Extinction rate of an epidemic with a latent stage

Each site of an infinite chain is empty (0) or holds a particle (exposed, E, or infectious, I). Strings of adjacent sites change as follows:
I → 0 at rate 1
E → I at rate 0.5
I0 → IE and 0I → EI at rate 1 each
IE → II and EI → II at rate 1 each
II → 00 at rate 2
Bound the gap α above the empty state: the supremum of the rates at which the mean particle number decays exponentially from every finite start.

Bounds are rounded outwards (lower ones down, upper ones up). The percentage width comes from the printed bounds.

Let [w] count the occurrences of a pattern w, with * for any site, and let a prime denote the expected rate of change. Empty sites can be eliminated, as in [E0] = [E] − [EE] − [EI]. Then
[E]′ = −0.5[E] + 2[I] − 2[EI] − 2[IE] − 2[II]
[I]′ = 0.5[E] − [I] + [EI] + [IE] − 4[II]
[EE]′ = −[EE] + [E*I] − 2[EEI] − [EII] + [I*E] − 2[IEE] − [IIE]
[EI]′ = [I] + 0.5[EE] − 3.5[EI] − [II] + [EEI] − 2[EII] + [I*I] − 2[IEI] − [III]
[IE]′ = [I] + 0.5[EE] − 3.5[IE] − [II] + [I*I] + [IEE] − 2[IEI] − 2[IIE] − [III]
[II]′ = 1.5[EI] + 1.5[IE] − 4[II] + 2[IEI] − 4[III]

Lower bounds. These equations need not close. It is enough to find a combination F, at least a multiple of the particle number, with F′ ≤ −γF in every finite configuration; then α ≥ γ.
- F = 19[E] + 30[I] has F′ = 5.5[E] + 8[I] − 8[EI] − 8[IE] − 158[II]. On the configurations E, I, EE, EI, IE, II, −F′/F is −0.29, −0.27, −0.29, −0.11, −0.11, 2.37. In general −F′ + 0.29F = 0.01[E] + 0.7[I] + 8[EI] + 8[IE] + 158[II] ≥ 0, which does not show decay.
- F = 100[E] + 92[I] − 57[EE] − 56[EI] − 56[IE] − 57[II] = 43[E] + 35[I] + 56[0E] + 57[0I] + [E0] + 2[EI] has F′ = −4[E] − 4[I] + [EE] + 2.5[EI] + 2.5[IE] − 228[II] − 57[E*I] + 58[EEI] + 169[EII] − 57[I*E] − 112[I*I] + 58[IEE] + 110[IEI] + 169[IIE] + 340[III]. On the configurations E, I, EE, EI, IE, II, −F′/F is 0.040, 0.043, 0.049, 0.040, 0.040, 1.858. In general −F′ − 0.032F = 0.064[I] + 0.708[0E] + 0.992[0I] + 0.092[E0] + 2.816[II] + [0EE] + 0.376[0EI] + 116[0II] + 57[E0I] + 0.624[EE0] + 1.624[EEE] + 4[EII] + 57[I0E] + 112[I0I] + 2.376[IEI] + 112[II0] ≥ 0, so α ≥ 0.032.

Upper bounds. Ending the process once its particles span more than 2 sites only speeds the decay. The shapes E, I, EE, EI, IE, II then have the generator G = [[−0.5,0.5,0,0,0,0], [0,−3,0,1,1,0], [0,0,−1,0.5,0.5,0], [1,0,0,−3.5,0,1.5], [1,0,0,0,−3.5,1.5], [0,2,0,0,0,−6]]. The vector f = (34, 9, 19, 12, 12, 3) has −Gf = (12.5, 3, 7, 3.5, 3.5, 0) ≤ 0.369f, so α ≤ 0.369. Widths 1, 2, 3, 5, 7 with f optimized give 0.500, 0.362, 0.251, 0.188, 0.171 (the last in 2 s).

An F with F′ ≥ −γF likewise gives α ≤ γ. Linear programs over the patterns up to each length, verified in integers, give:
length | α ≥ | α ≤ | seconds
1 | fails (≈ −0.28) | 5.00 | 0.2
2 | 0.0418 | 0.775 | 0.2
3 | 0.137 | 0.344 | 0.3
4 | 0.154 | 0.229 | 0.8
5 | 0.159 | 0.192 | 8

So 0.159 ≤ α ≤ 0.171, a width of 7.0% of the upper bound. Of the lengths tried, 2 is the first to prove exponential extinction.